Consistent marginals for the spin-1 Ising bond-alternating chain with a field along z

Each cell n ∈ ℤ has spins aₙ and bₙ of length 1 (ħ = 1), and

H = Σₙ [−aˣₙbˣₙ + bˣₙaˣₙ₊₁ − 1.5 (aᶻₙ + bᶻₙ)].

Bound the ground-state energy per cell, e, by requiring a cluster's density matrix to look translation invariant.

Gaps and percentages come from the printed, rounded numbers, unless stated otherwise.

On the consecutive sites a₁, b₁, a₂, b₂, a₃ (written a₁…a₃), sharing each term equally among its copies gives

K = −(1/2) (aˣ₁bˣ₁ + aˣ₂bˣ₂ + aᶻ₁ + aᶻ₂ + aᶻ₃) + (1/2) (bˣ₁aˣ₂ + bˣ₂aˣ₃) − (3/4) (bᶻ₁ + bᶻ₂),

whose translates add up to H. The sectors of K begin at −3.269304 for even parity of the number of steps down from all spins up and −3.141 for odd. So e ≥ −3.2694 (bounds are verified and rounded outwards). Averaged over translations, the true state has the same reduced density matrix (marginal) on a₁b₁a₂ and a₂b₂a₃, and minimizing ⟨K⟩ under that condition raises the bound to −3.2339. To see what matters, each row below requires one more operator to have the same mean on all its copies in the cluster. Each was picked for its gain and simplicity, from up to 13 tried at that step.

operator | copies' means in the previous optimal density matrix | e ≥ | part of the full gain so far | lost if only this row is dropped (from unrounded values)
aᶻₙ | 0.90, 0.79, 0.90 | −3.25211 | 49% | 15%
aʸₙbʸₙ | −0.190, −0.125 | −3.2471 | 63% | under 0.1%
(aˣₙ)² | 0.673, 0.620, 0.655 | −3.2416 | 78% | 1%
bʸₙaʸₙ₊₁ | 0.109, 0.180 | −3.2359 | 94% | under 0.1%
(aᶻₙ)² | 0.878, 0.882, 0.878 | −3.2355 | 95% | 0.1%
aˣₙbˣₙ | 0.336, 0.330 | −3.2354 | 96% | 4%
bˣₙaˣₙ₊₁ | −0.327, −0.339 | −3.2339 | 100% | 4%

The multipliers of these conditions add terms that cancel between translates. Rounded, they give the certificate

K′ = −0.3 aˣ₁bˣ₁ − 0.7 aˣ₂bˣ₂ + 0.7 bˣ₁aˣ₂ + 0.3 bˣ₂aˣ₃ − 0.05 aᶻ₁ − 1.4 aᶻ₂ − 0.05 aᶻ₃ − 0.75 bᶻ₁ − 0.75 bᶻ₂ + 0.05 (aˣ₁)² − 0.1 (aˣ₂)² + 0.05 (aˣ₃)² − 0.05 (aᶻ₁)² + 0.1 (aᶻ₂)² − 0.05 (aᶻ₃)².

The multiplier of aʸₙbʸₙ rounds to zero. The multiplier of bʸₙaʸₙ₊₁ rounds to zero. The sectors of K′ begin at −3.2363 for even parity and −3.202 for odd. So e ≥ −3.2363. The last row's −3.2339 uses the multipliers before rounding, in a separate certificate.

Matrix-product states of bond dimension χ give e ≤ −3.211 (χ = 2), −3.215 (χ = 4) and −3.216 (χ = 8 to 32). The best product state found has −3.1250, so the correlation energy is about 0.0910. The table's three lower bounds impose no condition, equal means for the terms of H, and equal marginals. The gap from the third to −3.216 is given relative to the correlation energy.

best cluster tried of each length | states | no condition | terms of H | marginals | gap | time
a₁b₁a₂ | 27 | −3.292 | −3.292 | −3.292 | 84% | 0.3 s
a₁…b₂ | 81 | −3.345 | −3.251 | −3.248 | 35% | 0.04 s
a₁…a₃ | 243 | −3.2694 | −3.2363 | −3.2339 | 20% | 0.3 s

Hence −3.2339 ≤ e ≤ −3.216. The lower bound comes from the marginals on a₁…a₃, by a separate certificate that is not printed. On a₁…a₃, operators outside H close 12% of the gap left at −3.2363.

uncertified mean | optimum on 5 spins | trial state
aˣₙbˣₙ | 0.332 | 0.289
bˣₙaˣₙ₊₁ | −0.332 | −0.289
aᶻₙ | 0.859 | 0.879
bᶻₙ | 0.854 | 0.879
aʸₙbʸₙ | −0.134 | −0.138
(aˣₙ)² | 0.644 | 0.626
bʸₙaʸₙ₊₁ | 0.134 | 0.138
(aᶻₙ)² | 0.879 | 0.896

The optimum has entropy under 0.01 bits on a₁…a₃ but 0.67 on a₁b₁a₂, a drop that no translation-invariant state can have.

With coefficient g on O = aᶻₙ + bᶻₙ, equal marginals within a₁…a₃ and freshly optimized trial states with χ ≤ 16 give:

g | e ≥ | e ≤ | product state | gap | ⟨O⟩ at the optimum | in the trial state
−0.375 | −2.070522 | −2.070520 | −2.070312 | 0.96% | 0.377 | 0.377
−0.75 | −2.28513 | −2.28471 | −2.28125 | 12% | 0.774 | 0.769
−1.5 | −3.2339 | −3.216 | −3.1250 | 20% | 1.714 | 1.759
−2.25 | −4.6259 | −4.6228 | −4.5000 | 2.5% | 1.927 | 1.933
−3 | −6.08882 | −6.08799 | −6.00000 | 0.94% | 1.966 | 1.967